Density-matrix conditions for a ring of 11 sites with bonds to first and second neighbours in the attractive Hubbard model

The 11 sites have one orbital each, and the 22 bonds are 1–2–…–11, 1–3, 1–10, 1–11, 2–4, 2–11, 3–5, 4–6, 5–7, 6–8, 7–9, 8–10 and 9–11. The Hamiltonian is H = −t Σ hᵢⱼ + U Σ nᵢ↑nᵢ↓, where hᵢⱼ = Σσ (c†ᵢσ cⱼσ + h.c.) hops along a bond. Here t = −1 and U = −6, so energies are in units of |t|.

We bound E₀, the lowest energy of this finite lattice model with six electrons and any spin, by minimizing ⟨H⟩ under conditions that every two-electron density matrix obeys. The dual solutions are verified in interval arithmetic.

Bounds are rounded outwards (lower ones down, upper ones up). Gaps, gains and their percentages come from the printed numbers.

The one-electron levels are −2.204 (twice), −1.594 (twice), −0.479 (twice), −0.236 (twice), 2.513 (twice) and 4, so six free electrons leave an open shell, with two in the two orbitals at −1.594. The best determinant found gives E₀ ≤ −21.200 and a Lanczos vector of spin 0 over 27,225 determinants gives E₀ ≤ −22.737, a correlation energy of 1.537.

Averaged over spin rotations and the 22 permutations of the sites that preserve H, the one- and two-electron density matrices have 222 distinct entries, which fix ⟨H⟩ and are tied by ⟨Σnᵢ⟩ = 6 and ⟨c†c(Σnᵢ − 6)⟩ = 0. Condition D asks for ⟨A†A⟩ ≥ 0 for every combination A of products cc, which gives blocks of 66 singlet and 55 triplet pairs. Alone, it lets all 15 electron pairs take the ground state of two electrons with the one-body terms divided by 5. That energy is at least −6.0966 for a singlet and −0.8815 for a triplet, so E₀ ≥ 15×(−6.0966) = −91.4490.

Q does the same for c†c†, and G for c†c less a constant, with 121 charge and 121 spin operators. T1 and T2 ask for ⟨A†A + AA†⟩ ≥ 0 with A made of ccc or of c†cc, in which three-electron terms cancel. Here their terms lie on at most two sites or on one of the 44 connected triples. Symmetry splits the blocks further.

conditions | largest block | seconds | E₀ ≥ | gap/correlation energy
DQ | 36 | 0.2 | −91.449 | 4471%
DG | 61 | 0.7 | −23.096 | 23%
DQG | 61 | 0.8 | −23.096 | 23%
DQG + T1 | 99 | 2.3 | −23.096 | 23%
DQG + T2 terms within a bond | 72 | 0.9 | −23.096 | 23%
DQG + T2 terms on any two sites | 171 | 2.7 | −23.049 | 20%
DQG + T1 + T2 | 303 | 14 | −22.957 | 14%

The optima found violate the missing conditions by these lowest eigenvalues, for A with a unit vector of coefficients over distinct products of spin orbitals.

optimum | Q (singlet, triplet) | G (charge, spin) | T1 (spin ½, 3/2) | T2 (spin ½, 3/2)
D | ≥ 0, ≥ 0 | −1.4, −1.4 | ≥ 0, ≥ 0 | −1.4, −1.3
DQ | imposed | −1.4, −1.4 | ≥ 0, ≥ 0 | −1.4, −1.3
DG | ≥ 0, ≥ 0 | imposed | ≥ 0, ≥ 0 | −0.039, −0.016
DQG | imposed | imposed | ≥ 0, ≥ 0 | −0.039, −0.016
DQG + T1 | imposed | imposed | imposed | −0.039, −0.016

A most violated T2 operator at the DQG optimum has 6%, 59% and 35% of its weight on one, two and three sites. Of the 0.139 that T1 and T2 gain together, T1 alone brings 0% and T2 within bonds 0%. Taking one block out of DQG lowers its unrounded bound by 67.800 for G's spin block, 0.050 for D's singlets, 0.018 for G's charge block and 0.007 for D's triplets, and by under 0.001 for Q's singlets or Q's triplets. Some of the uncertified optimal moments compare with the symmetry-averaged trial state's as follows.

moment | DQ | DQG | all five | trial state
⟨n₁↑n₁↓⟩ | 1.344 | 0.224 | 0.223 | 0.224
⟨h₁₂⟩ | −0.118 | −0.278 | −0.287 | −0.282
⟨h₁₃⟩ | −0.132 | −0.477 | −0.461 | −0.443
⟨S₁·S₂⟩ | −0.007 | −0.011 | −0.011 | −0.012
⟨S₁·S₃⟩ | −0.008 | −0.020 | −0.019 | −0.020
natural occupation 2 | 0.711 | 1.344 | 1.286 | 1.229
natural occupation 3 | 0.649 | 0.848 | 0.900 | 0.877
natural occupation 4 | 0.649 | 0.848 | 0.900 | 0.877
natural occupation 5 | 0.555 | 0.362 | 0.370 | 0.418

As U varies, the first three rungs give these lower bounds.

U | best determinant | trial spin | E₀ ≤ | DQ | DG | DQG | last gap/correlation energy
−4 | −16.556 | 0 | −18.125 | −62.072 | −18.437 | −18.435 | 20%
1 | −11.275 | 1 | −11.360 | −11.601 | −11.421 | −11.410 | 59%
2 | −10.548 | 1 | −10.871 | −11.444 | −11.053 | −11.024 | 47%
4 | −9.306 | 1 | −10.234 | −11.308 | −10.657 | −10.612 | 41%
8 | −8.603 | 1 | −9.679 | −11.212 | −10.360 | −10.310 | 59%
16 | −8.553 | 0 | −9.355 | −11.154 | −10.189 | −10.141 | 98%